Anharmonic zero-point energy of iodostibine

In dimensionless normal coordinates q ∈ ℝ⁶, without rotational and Coriolis terms, model iodostibine (SMILES [SbH2][I]) by H = Σωᵢ(pᵢ² + qᵢ²)/2 + V₃ + V₄ + 3Σqᵢ⁶, with pᵢ = −i∂ᵢ. In cm⁻¹, ω₁ = 1926 (Sb–H stretch), ω₂ = 1920 (Sb–H stretch), ω₃ = 838 (bend), ω₄ = 573 (bend), ω₅ = 557 (bend) and ω₆ = 190 (Sb–I stretch), and

V₃ = −379q₁²q₂ + 280q₁q₄q₅ − 127q₂³ + 49q₂q₃² + 137q₂q₄² + 147q₂q₅² − 9.6q₃³ − 15q₃q₄² + 19q₃q₅² − 13q₄²q₆ − 25q₄q₅² − 12q₅²q₆ − 6.5q₆³,
V₄ = 11(q₁⁴ + q₂⁴) + 66q₁²q₂² − 32q₁²q₃² − 41(q₁²q₄² + q₁²q₅²) − 0.37q₁²q₆² − 162q₁q₂q₄q₅ − 25q₂²q₃² − 38q₂²q₄² − 43q₂²q₅² + 0.27q₃⁴ + 4.1q₃²q₄² + 1.8q₃²q₅² + 5.8q₄⁴ + 36q₄²q₅² + 0.88q₄²q₆² + 7q₅⁴ + 0.37q₅²q₆² + 0.3q₆⁴.

These are the leading terms, rounded, of a fit to B3LYP/def2-TZVPP gradients, and the sextic wall is added by hand. Bound the lowest eigenvalue E. All claims are about this model, not about experiment.

Bounds, including any figure marked "at least", are rounded outwards (lower ones down, upper ones up), and the threshold for t is rounded up. Widths and percentages come from the printed numbers.

The wall is needed. Without it, the potential along q = t(0, 1, 1, 0, 0, 0) is 1379t² − 87.6t³ − 13.73t⁴, negative beyond t = 7.33, so a wave packet moved out there has arbitrarily low energy.

The harmonic ground state has energy 3002, plus ¾(22 + 0.27 + 5.8 + 7 + 0.3) + ¼(66 − 32 − 82 − 0.37 − 25 − 38 − 43 + 4.1 + 1.8 + 36 + 0.88 + 0.37) = −1.2775 from V₄ and 33.75 from the wall. So E ≤ 3034.4725. At second order, V₃'s mean slopes lower this by 213.5²/3840 + 12.4²/1676 + 12.5²/1146 + 22.25²/380 = 13.401, and its three-quantum states by 15.316 (6.221 from q₁²q₂). The result, 3005.756, is no bound.

For polynomials Wᵢ(q), ‖(∂ᵢ + Wᵢ)ψ‖² ≥ 0 says that pᵢ² ≥ ∂ᵢWᵢ − Wᵢ². So E ≥ L if the potential plus Σωᵢ(∂ᵢWᵢ − Wᵢ²)/2 − L is a sum of squares. A semidefinite program finds W and Gram matrices of sizes 50 and 34, which are then made exact and checked. The slack is the distance from L to the best upper bound, 3004.82, relative to the 29.7 by which the harmonic state lies above that.

terms in Wᵢ | coefficients | L | slack | time
linear | 24 | 1907.8 | 3690% | 1.1 s
linear, and qᵢ², qᵢ³ | 34 | 2347.5 | 2210% | 1.0 s
any quadratic (without qᵢ³) | 92 | 2412.0 | 2000% | 1.2 s
cubic in qᵢ and one other mode | 132 | 2894.6 | 371% | 1.3 s
any cubic | 268 | 2989.8 | 51% | 2.9 s

Ritz's method gives E ≤ 3019.45 with up to 2 quanta (28 states), 3005.21 with up to 4 quanta (210 states), 3004.91 with up to 6 quanta (924 states) and 3004.82 with up to 10 quanta (8008 states).

The last certificate's largest terms are

W₁ ≈ 0.997q₁ − 0.132q₁q₂ + 0.079q₄q₅ − 0.019q₂q₄q₅
W₂ ≈ 0.994q₂ − 0.091 − 0.064q₂² − 0.059q₁²
W₃ ≈ 1.006q₃ + 0.035q₂q₃ − 0.03q₁²q₃ − 0.017q₂²q₃
W₄ ≈ 1.002q₄ + 0.109q₁q₅ + 0.109q₂q₄ − 0.046q₁q₂q₅
W₅ ≈ 0.999q₅ + 0.118q₂q₅ + 0.111q₁q₄ − 0.046q₁q₂q₄
W₆ ≈ 1.032q₆ − 0.079 + 0.042q₆³ − 0.027q₆²

To first order, −379q₁²q₂ calls for 2·(−379)/5772 = −0.13 as the coefficient of q₁q₂ in W₁; the optimum has −0.13. The dual program is a relaxation: it minimizes the energy over moments of q that obey just these inequalities. The next table gives the fall in L when one Wᵢ alone is kept linear, and uncertified moments for linear W / cubic W / the best Ritz state.

mode | loss | ⟨q⟩ | ⟨q²⟩ | ⟨q⁴⟩
1 (1926) | 34 | 0 | 0.764 / 0.516 / 0.509 | 5.12 / 0.77 / 0.77
2 (1920) | 77 | −0.168 / 0.109 / 0.106 | 0.782 / 0.527 / 0.518 | 5.06 / 0.81 / 0.81
3 (838) | 5.2 | 0.001 / 0.015 / 0.014 | 0.637 / 0.502 / 0.495 | 3.57 / 0.76 / 0.72
4 (573) | 5.3 | 0.044 / 0.020 / 0.019 | 1.217 / 0.492 / 0.482 | 13.00 / 0.74 / 0.68
5 (557) | 5.4 | 0 | 1.240 / 0.491 / 0.482 | 13.52 / 0.74 / 0.68
6 (190) | 3.3 | 0.172 / 0.094 / 0.085 | 0.551 / 0.470 / 0.456 | 0.45 / 0.66 / 0.59

Of the first row's slack, the second row (one-mode terms) removes 40%, and the fourth (those and pairs of modes) 90%. For this model of iodostibine, 2989.8 ≤ E ≤ 3004.82, a width of 0.50% of E. The harmonic value 3002 is not excluded, and the second-order one is too high by at least 0.93. With the wall raised from 3, the same methods give [3027, 3059] (width 32) at 9 and [3131, 3194] (width 63) at 30.

Gaps and ratios use the printed bounds unless stated. Intermediate decimals and uncertified values are each rounded from full precision, but the second-order result uses the printed terms. The final lower bound is the row 'any cubic', and needs its whole certificate, not just the terms printed.